Three electrons in a row of four wells, in one dimension

Three electrons (ħ = m = 1) move in the continuum on the whole line, in the potential v(x) = −7/cosh²((x + 3.75)/0.75) − 7/cosh²((x + 1.25)/0.75) − 6.5/cosh²((x − 1.25)/0.75) − 6/cosh²((x − 3.75)/0.75). They have the softened Coulomb repulsion w(r) = 1/√(r² + 0.25). E is the lowest doublet, and E′ the lowest quartet.

Bounds, including those on v, orbital energies and Onsager's cost, are rounded outwards (lower ones down, upper ones up). Tabulated gaps and the percentage recovered come from the printed numbers.

Cutting the line at ±7 with Neumann conditions can only lower E, and v ≥ −0.005 outside. With one, two or three electrons out there, their repulsion dropped and the rest bounded as below, the energy is at least −9.602 − 0.005 = −9.607, −5.049 − 2 × 0.005 = −5.059 or −3 × 0.005 = −0.015. So a lower bound for |x| < 7 holds on the whole line, up to −9.607.

Inside the cuts, orbitals 1 to 4 have energies of at least −5.049, −4.959, −4.620, −4.153. Dropping w gives E ≥ −2 × 5.049 − 4.959 = −15.057.

Onsager: w is positive definite, so the three electrons with countercharges 0.9, 0.8, 0.6 and 0.4 at −3.75, −1.25, 1.25 and 3.75 have energy ≥ 0, self-terms included. In place of their repulsion, v gains 0.9w(|x + 3.75|) + 0.8w(|x + 1.25|) + 0.6w(|x − 1.25|) + 0.4w(|x − 3.75|), at a cost of ½(3 + 0.9² + 0.8² + 0.6² + 0.4²)w(0) + 1.44w(2.5) + 0.86w(5) + 0.36w(7.5) ≤ 5.754. The new levels inside the cuts give E ≥ −2 × 3.053 − 3.000 − 5.754 = −14.860, recovering 14% of w's effect (about 1.45).

A preliminary trial state gives E ≤ −13.61. Bazley's inequality w ≥ P[P(w + c)⁻¹P]⁻¹P − c holds for any projection P and shift c > 0. If P keeps the orbital products with energy under the cutoff −13.61 + 3c, all others stay at or above −13.61, and a finite matrix gives the bound. Projected singly, the pairs in the orbitals (1,1,2), even or odd under exchange, would trade means for harmonic means:
pair | number | ⟨w⟩ | 1/⟨1/(w + 0.7)⟩ − 0.7
(1,1) even | 1 | 1.201 | 0.988
(1,2) odd | 1.5 | 0.731 − 0.316 ≈ 0.415 | 0.405
(1,2) even | 0.5 | 0.731 + 0.316 ≈ 1.047 | 0.826
First order is about −15.057 + 1.201 + 1.5 × 0.415 + 0.5 × 1.047 ≈ −12.710. The cutoff −11.51 keeps 33 doublets and gives −13.615. The best trial state's main configurations in the first eight orbitals have these uncertified weights.
orbitals | energy | in that matrix's lowest state | in the best trial state
(1,2,3) | −5.049 − 4.959 − 4.620 = −14.628 | 0.5588 | 0.5525
(1,1,3) | −2 × 5.049 − 4.620 = −14.718 | 0.2326 | 0.2359
(2,2,3) | −2 × 4.959 − 4.620 = −14.538 | 0.1627 | 0.1661
(1,1,2) | −2 × 5.049 − 4.959 = −15.057 | 0.0203 | 0.0195
(1,2,4) | −5.049 − 4.959 − 4.153 = −14.161 | 0.0096 | 0.0094
(1,1,4) | −2 × 5.049 − 4.153 = −14.251 | 0.0042 | 0.0042
(2,3,3) | −4.959 − 2 × 4.620 = −14.199 | 0.0036 | 0.0036
all others | – | 0.0082 | 0.0088

Rayleigh–Ritz with walls at ±7 gives upper bounds, and gaps are relative to w's effect, 1.45.
c | cutoff | Neumann states | lower | upper | gap | time
0.7 | −11.51 | 33 | −13.6150 | −13.6079 | 0.49% | 60 ms
1.5 | −9.11 | 122 | −13.61106 | −13.61014 | 0.063% | 0.097 s
3 | −4.61 | 506 | −13.610512 | −13.610475 | 0.0026% | 0.30 s
5 | 1.39 | 1552 | −13.610494 | −13.610483 | 0.00076% | 2.6 s
At the fixed cutoff −4.61, c = 0.15 gives −13.610605, c = 1.5 gives −13.610531, c = 3 gives −13.610512 and c = 3.3 gives only the omitted states' −4.61 − 3 × 3.3 = −14.51. Altogether −13.610494 ≤ E ≤ −13.610483. Even without w, the enclosures of the orbital energies would leave a gap of 3.3×10⁻⁶.

The same method encloses the other state.
state | bound without w (inside the cuts) | main orbitals and weight | lower | upper | minus E
lowest quartet | −14.628 | (1,2,3), 98% | −13.6042101 | −13.6042052 | [0.0062729, 0.0062888]

Other repulsions give:
w | E | E′ − E
0.1/√(r² + 0.25) | [−14.82155, −14.82140] | [0.29855, 0.29871]
0.25/√(r² + 0.25) | [−14.48256, −14.48192] | [0.11334, 0.11399]
0.5/√(r² + 0.25) | [−14.12837, −14.12828] | [0.01593, 0.01604]
1.5/√(r² + 0.25) | [−13.11505, −13.11501] | [0.00327, 0.00335]